13 strictly correlated electrons in a dome-shaped dot with a Gaussian core

In the continuous plane, 13 electrons have a density ρ that is the sum of a part ∝ exp(−r²), holding 4, and a part ∝ √(1 − r²/100) for r < 10, holding 9. Pairs at distance d repel with w = 1/d − 1/√(d² + 4). V is the least mean repulsion of any plan, a joint distribution of the 13 positions with density ρ.

Bounds on V are rounded outwards (lower ones down, upper ones up), and percentages come from the printed numbers unless stated otherwise.

A first bound uses only ∫r²ρ = 4·1 + 9·40 = 364. As Σ_{i<j} d² = 13Σ|r_i|² − |Σr_i|², the mean d² of the 78 pairs is at most (1/6)·364 ≈ 60.7, and since w is falling and convex in d², V is at least 78 times w at that d²: V ≥ 0.31.

Upper bounds. The mean number N(r) within r is 1, 2, … at r = 0.525, 0.806, 1.11, 1.58, 2.75, 3.93, 4.87, 5.69, 6.46, 7.21, 7.96, 8.77. Cut ρ into 2600 thin annuli of equal weight, deal them into 200 equally likely configurations, optimize each one's angles and rotate it at random. Placing electrons at N(r) = t, 1 + t, 2 + t, … for 0 < t < 1 gives V ≤ 3.4064, the zigzag t, 2 − t, 2 + t, 4 − t, 4 + t, … gives 3.3176, and annealing the deal gives 3.3058 (15 s).

Lower bounds. Suppose w ≥ g = u(r) + u(r′) + Σ_{l≤L} K_l(r, r′) cos lθ at all radii and mutual angles θ, where each kernel K_l is positive semidefinite. Summed over all pairs and self-pairs, its term is a sum of squared multipole moments, which average at least those of ρ (zero for l > 0). So V ≥ 12∫ρu + ½∬ρρK₀ − ½Σ∫ρK_l(r, r). A semidefinite program finds g in 20 radial splines, and interval arithmetic checks it everywhere, lowering it slightly where needed. Gaps to the best plan are relative to its repulsion:
L | unknowns | V ≥ | gap | time | g at r = r′ = 4.4
0 | 210 | 2.2109 | 33% | 4 s | 0.00283
1 | 420 | 3.0827 | 6.7% | 7 s | 0.00740 + 0.00733 cos θ
2 | 630 | 3.2676 | 1.2% | 8 s | 0.01238 + 0.01472 cos θ + 0.00516 cos 2θ
3 | 840 | 3.2934 | 0.38% | 13 s | 0.01576 + 0.01963 cos θ + 0.00855 cos 2θ + 0.00236 cos 3θ
4 | 1050 | 3.3001 | 0.17% | 17 s | 0.01731 + 0.02207 cos θ + 0.01046 cos 2θ + 0.00359 cos 3θ + 0.00071 cos 4θ
6 | 1470 | 3.3017 | 0.12% | 21 s | 0.01753 + 0.02250 cos θ + 0.01090 cos 2θ + 0.00396 cos 3θ + 0.00100 cos 4θ + 0.00018 cos 5θ + 0.00004 cos 6θ
8 | 1890 | no gain | 0.12% | 25 s | 0.01751 + 0.02244 cos θ + 0.01080 cos 2θ + 0.00390 cos 3θ + 0.00099 cos 4θ + 0.00019 cos 5θ + 0.00010 cos 6θ + 0.00009 cos 7θ + 0.00003 cos 8θ

So 3.3017 ≤ V ≤ 3.3058. What follows is uncertified. In the best plan, multipole fluctuations account for 10% of the unrounded gap (l = 0), 7% (l = 1), 9% (l = 2), 4% (l = 3), 2% (l = 4) and 3% (l = 5). The rest is any other l, w − g on the plan's pairs, and discretization.

The bound's derivative approximates the Kantorovich potential v = δV/δρ; a trap −v would balance the repulsion. The last three columns are averages over the best plan, for an electron at r and for the count within r:
r | N(r) | ρ | v − v(9.6) | outward force | distance to nearest neighbour | count's variance
0.22 | 0.20 | 1.3 | 2.53 | 0.82 | 1.0 | 0.2
0.4 | 0.61 | 1.1 | 2.35 | 1.2 | 1.0 | 0.2
0.78 | 1.91 | 0.74 | 1.82 | 1.5 | 1.0 | 0.4
1.2 | 3.25 | 0.34 | 1.27 | 1.1 | 1.2 | 0.2
2.1 | 4.54 | 0.057 | 0.584 | 0.46 | 1.8 | 0.2
3.8 | 5.88 | 0.040 | 0.191 | 0.11 | 3.2 | 0.3
5 | 7.15 | 0.037 | 0.104 | 0.050 | 4.1 | 0.1
6.1 | 8.52 | 0.034 | 0.0614 | 0.029 | 4.9 | 0.5
7 | 9.72 | 0.031 | 0.0387 | 0.022 | 5.3 | 0.5
8 | 11.06 | 0.026 | 0.0201 | 0.016 | 5.6 | 0.2
9.1 | 12.36 | 0.018 | 0.00533 | 0.011 | 6.2 | 0.7
9.6 | 12.80 | 0.012 | 0 | 0.0095 | 6.5 | 0.3

How closely the rounded series for g follow w at r = r′ = 4.4:
θ | w | L = 1 | L = 2 | L = 4 | L = 8
15° | 0.43702 | 0.01448 | 0.03107 | 0.05058 | 0.05180
30° | 0.10914 | 0.01375 | 0.02771 | 0.04130 | 0.04149
45° | 0.04163 | 0.01258 | 0.02279 | 0.02967 | 0.02959
60° | 0.02037 | 0.01107 | 0.01716 | 0.01917 | 0.01916
75° | 0.01179 | 0.00930 | 0.01172 | 0.01178 | 0.01178
90° | 0.00771 | 0.00740 | 0.00722 | 0.00756 | 0.00763
105° | 0.00554 | 0.00550 | 0.00410 | 0.00543 | 0.00549
120° | 0.00430 | 0.00374 | 0.00244 | 0.00428 | 0.00424
150° | 0.00313 | 0.00105 | 0.00221 | 0.00307 | 0.00311
180° | 0.00283 | 0.00007 | 0.00282 | 0.00282 | 0.00281

Each program's dual is a relaxed pair distribution. In any plan 13 + 2⟨Σ_{i<j} cos lθ⟩ is a mean square, but these distributions need to keep it nonnegative only for l ≤ L:
l | L = 1 | L = 2 | L = 4 | L = 8 | plan
1 | 0.3 | 0.4 | 0.05 | 0.1 | 0.1
2 | −133 | 0.9 | 1.5 | 1.5 | 1.9
3 | 45 | −108 | 0.7 | 1.0 | 1.0
4 | 142 | 60 | 19 | 19 | 18
5 | −35 | 9 | −29 | 1.2 | 1.5
6 | −89 | 97 | 58 | 18 | 8